Seven strictly correlated electrons in a dome-shaped cloud with a dome-shaped core

In continuous three-dimensional space, seven electrons have a density ρ that is the sum of a part ∝ (1 − r²/4)³ for r < 2, holding 4, and a part ∝ √(1 − r²/36) for r < 6, holding 3. Pairs at distance d repel with w = 1/d. V is the least mean repulsion of any plan, a joint distribution of the 7 positions with density ρ.

Bounds on V and on integrals are rounded outwards (lower ones down, upper ones up), and percentages come from the printed numbers unless stated otherwise. The tangent's constant term is rounded down.

For a closed-form bound, project each position stereographically to a unit vector X in four dimensions, with r = 1.4 on the equator. Then 1/d = cc′/|X − X′| for c² = 2.8/(1.96 + r²). By its tangent in |X − X′|² near 1.55², 1/|X − X′| is at least 0.6991 + 0.2685 X·X′. The pair sums are squares of Σc and ΣcX less self-terms, and a mean square is at least the squared mean. With ∫ρc ≥ 5.162, ∫ρc² ≤ 4.444 and |∫ρcX| ≥ 0.66, this gives V ≥ ½[0.6991(5.162² − 4.444) + 0.2685(0.66² − 4.444)] ≥ 7.22.

Upper bounds. The mean number N(r) within r is 1, 2, … at r = 0.728, 0.982, 1.23, 1.64, 3.64, 4.77. Cut ρ into 1400 thin shells of equal weight, deal them into 200 equally likely configurations, optimize each one's angles and rotate it at random. Placing electrons at N(r) = t, 1 + t, 2 + t, … for 0 < t < 1 gives V ≤ 7.4316, the zigzag t, 2 − t, 2 + t, 4 − t, 4 + t, … gives 7.3754, and annealing the deal gives 7.3625 (4 s).

Lower bounds. Suppose w ≥ g = u(r) + u(r′) + Σ_{l≤L} K_l(r, r′) P_l(cos θ) at all radii and mutual angles θ, where each kernel K_l is positive semidefinite. Summed over all pairs and self-pairs, its term is a sum of squared multipole moments, which average at least those of ρ (zero for l > 0). So V ≥ 6∫ρu + ½∬ρρK₀ − ½Σ∫ρK_l(r, r). A semidefinite program finds g in 18 radial splines, and interval arithmetic checks it everywhere, lowering it slightly where needed. Gaps to the best plan are relative to its repulsion:
L | unknowns | V ≥ | gap | time | g at r = r′ = 1.4
0 | 171 | 6.1210 | 17% | 6 s | 0.357
1 | 342 | 7.3144 | 0.65% | 7 s | 0.495 + 0.172 cos θ
2 | 513 | 7.3555 | 0.095% | 7 s | 0.521 + 0.207 cos θ + 0.043 P₂
3 | 684 | no gain | 0.095% | 7 s | 0.521 + 0.207 cos θ + 0.042 P₂
4 | 855 | 7.3556 | 0.094% | 9 s | 0.521 + 0.207 cos θ + 0.043 P₂
Terms of g under 0.0005 in size are left out.

So 7.3556 ≤ V ≤ 7.3625. What follows is uncertified. In the best plan, multipole fluctuations account for 4% of the unrounded gap (l = 0), 8% (l = 1), 10% (l = 2) and 10% (l = 4). The rest is any other l, w − g on the plan's pairs, and discretization.

The bound's derivative approximates the Kantorovich potential v = δV/δρ; a trap −v would balance the repulsion. The last three columns are averages over the best plan, for an electron at r and for the count within r:
r | N(r) | ρ | v − v(5.6) | r² × outward force | distance to nearest neighbour | count's variance
0.4 | 0.20 | 0.70 | 2.79 | 0.14 | 1.2 | 0.16
0.6 | 0.61 | 0.60 | 2.59 | 0.38 | 1.3 | 0.24
0.8 | 1.26 | 0.47 | 2.37 | 0.72 | 1.2 | 0.20
0.96 | 1.91 | 0.36 | 2.19 | 1.03 | 1.4 | 0.11
1.1 | 2.49 | 0.27 | 2.03 | 1.32 | 1.4 | 0.69
1.3 | 3.25 | 0.16 | 1.82 | 1.70 | 1.5 | 0.93
1.5 | 3.79 | 0.071 | 1.63 | 2.06 | 1.5 | 0.32
2.8 | 4.48 | 0.0050 | 0.767 | 3.65 | 2.6 | 0.25
3.8 | 5.12 | 0.0044 | 0.396 | 4.36 | 3.5 | 0.12
4.5 | 5.74 | 0.0037 | 0.213 | 4.69 | 4.1 | 0.21
5.2 | 6.42 | 0.0028 | 0.0697 | 4.95 | 4.7 | 0.29
5.6 | 6.77 | 0.0020 | 0 | 5.06 | 4.9 | 0.17

How closely the rounded series for g follow w at r = r′ = 1.4:
θ | w | L = 1 | L = 2 | L = 4
15° | 2.736 | 0.661 | 0.760 | 0.760
30° | 1.380 | 0.644 | 0.727 | 0.727
45° | 0.933 | 0.617 | 0.678 | 0.678
60° | 0.714 | 0.581 | 0.619 | 0.619
75° | 0.587 | 0.540 | 0.557 | 0.557
90° | 0.505 | 0.495 | 0.500 | 0.500
105° | 0.450 | 0.450 | 0.450 | 0.450
120° | 0.412 | 0.409 | 0.412 | 0.412
150° | 0.370 | 0.346 | 0.369 | 0.369
180° | 0.357 | 0.323 | 0.357 | 0.357

Each program's dual is a relaxed pair distribution. In any plan 7 + 2⟨Σ_{i<j} P_l(cos θ)⟩ is a mean square, but these distributions need to keep it nonnegative only for l ≤ L:
l | L = 1 | L = 2 | L = 4 | plan
1 | 0.3 | 0.03 | 0.02 | 0.05
2 | −9 | 4 | 4 | 4
3 | 14 | 5 | 5 | 6
4 | 15 | 18 | 17 | 12
5 | 1.4 | −0.01 | −0.8 | 2.2
6 | 5 | 16 | 16 | 12

Some of the plan's configurations, as radii and angles from the outermost, with their repulsion before rounding:
5.8 at 0°, 4.9 at 167°, 1.8 at 102°, 1.7 at 99°, 1.4 at 90°, 0.91 at 10°, 0.32 at 174°: repulsion 7.28
5.5 at 0°, 4.4 at 152°, 2.4 at 110°, 1.4 at 84°, 1.3 at 84°, 0.81 at 29°, 0.47 at 173°: repulsion 7.35
5.2 at 0°, 4.3 at 145°, 2.7 at 112°, 1.3 at 80°, 1.2 at 79°, 0.77 at 39°, 0.56 at 174°: repulsion 7.38
5.1 at 0°, 3.8 at 130°, 3.4 at 123°, 1.1 at 76°, 1.0 at 71°, 0.92 at 55°, 0.63 at 174°: repulsion 7.40
4.7 at 0°, 4.5 at 140°, 2.9 at 110°, 1.2 at 79°, 1.2 at 78°, 0.70 at 45°, 0.68 at 175°: repulsion 7.39